Bose–Bose mixture on the stacked triangular lattice at filling 1/2 + 1/2

Each site of the infinite stacked triangular lattice (triangular layers directly above one another) holds any number of bosons a and b, with n = n_a + n_b. A site has 6 in-plane bonds and 2 interlayer bonds.
H = −Σ_in-plane K_ij − ¼ Σ_interlayer K_ij + Σ u_i, with K_ij = a_i†a_j + b_i†b_j + h.c. and u = 20n_a(n_a − 1) + 20n_b(n_b − 1) + 20n_a n_b.
Bound e, the lowest energy per site at mean density ⟨n_a⟩ = 1/2 and ⟨n_b⟩ = 1/2.

Bounds and percentage ranges are rounded outwards (lower ends down, upper ends up). Gaps and other percentages come from the printed numbers.

Anderson's bound writes H as a sum of overlapping cluster Hamiltonians h, each at least its lowest level. A chemical potential handles the density: replacing u by v = u − 0.1n shifts e by −0.1. Each h conserves N = Σ n, so small N can be diagonalized (levels at or near the minimum are rounded down, to certified floors). For the tail of large N, h is bounded by a sum of one-site floors, since ±K_ij ≤ n_i + n_j, and minimizing over the composition gives u ≥ 15n² − 20n.
An in-plane bond has h = −K₁₂ + (2/13)(v₁ + v₂). On |a, b⟩, |ab, 0⟩ (symmetrized) it is [−2/65, −2; −2, 198/65]. For N = 0…2 the lowest levels, with their (N_a, N_b), are 0, −1.0154 (1, 0), −1.0156 (1, 1). For whole n the floor is (30/13)n² − (266/65)n ≥ 3n − 322/65 on each end, so h ≥ 3N − 644/65, which is at least −0.9077 from N = 3 on.
An interlayer bond has 1/4 times the h of an in-plane bond.
So e ≥ 0.1 + 3 × (−1.0156) − 0.2539 ≥ −3.201.

Trial states bound e from above. The best Gutzwiller product of one-site states that was found has probabilities P(0), P(1), … ≈ 0.095, 0.812, 0.092, 0.001, <0.001, … with |⟨a⟩| = 0.46 and |⟨b⟩| = 0.46. From its unrounded amplitudes, on-site energy 2.1933 and hopping −2.7448 give e ≤ −0.551. Products of clusters of 2 sites, holding 1/6 of the in-plane bonds, give −0.580. Those of 3 sites, holding 1/3 of the in-plane bonds, give −0.616.

In the table, a cluster's bonds first have equal weights within a class, each with its share of its ends. Then each u, n_a, n_b and bond gets its own weight. The chemical potential is optimized for every entry. Sectors up to the listed N (lower for a row's smaller clusters) are certified one by one, on symmetric states, which hold the lowest level by Perron–Frobenius. Gaps from the reweighted bounds to −0.616 are relative to T = 2.75, the size of the hopping energy in the cluster product.
clusters | sites | N ≤ | states in the largest sector | e ≥ (equal) | e ≥ (reweighted) | gap | seconds
bonds | 2, 2 | 18 | 50 | −3.201 | −3.201 | 94% | 2
pairs of adjacent bonds of one class | 3, 3 | 6 | 52 | −2.222 | −2.140 | 55% | 0.5
triangles + interlayer bonds | 3, 2 | 6 | 19 | −2.176 | −2.176 | 57% | 0.2
two triangles on one bond + interlayer bonds | 4, 2 | 8 | 349 | −1.914 | −1.881 | 46% | 1

Once averaged over the lattice's symmetries, a state has the same ⟨n⟩, ⟨u⟩ and ⟨K⟩ throughout each class, and reweighting exploits that. The optimum of the equally weighted two triangles on one bond + interlayer bonds has these uncertified averages:
part | averages | its best share of the class's u or K
α: 2 sites of degree 2 | ⟨n⟩ = 1.00, ⟨u⟩ = 1.74 | 0.21
β: 2 sites of degree 3 | ⟨n⟩ = 1.00, ⟨u⟩ = 2.04 | 0.71
4 in-plane bonds α–β | ⟨K⟩ = 1.15 | 0.68
1 in-plane bond β–β | ⟨K⟩ = 1.13 | 0.32
γ: 2 sites of degree 1 | ⟨n⟩ = 1.00, ⟨u⟩ = 1.95 | 0.08
1 interlayer bond γ–γ | ⟨K⟩ = 1.59 | 1.00
After reweighting, ⟨u⟩ = 1.95 on sites, ⟨K⟩ = 1.15 on in-plane bonds and ⟨K⟩ = 1.59 on interlayer bonds. Leaving the weights of n, of u or of the bonds unoptimized gives −1.897, −1.913 or −1.901. With all weights free, also making equivalent sites agree on every P(n) up to n = 4 gives −1.855. Thus −1.855 ≤ e ≤ −0.616, and the Gutzwiller bound is too high by 2.3% to 48% of T.

With the hopping scaled by s, using reweighted two triangles on one bond + interlayer bonds:
s | e ≥ | Gutzwiller e ≤
1/4 | −0.097 | 0.000
1/2 | −0.428 | 0.000
3/4 | −1.029 | −0.050
5/4 | −2.924 | −1.359
3/2 | −4.100 | −2.342
2 | −6.696 | −4.626
As e is concave in s, the true hopping energy at s = 1 is at least (−6.696 + 0.616)/1 = −6.08 and at most (−0.616 + 0.097)/0.75 = −0.692.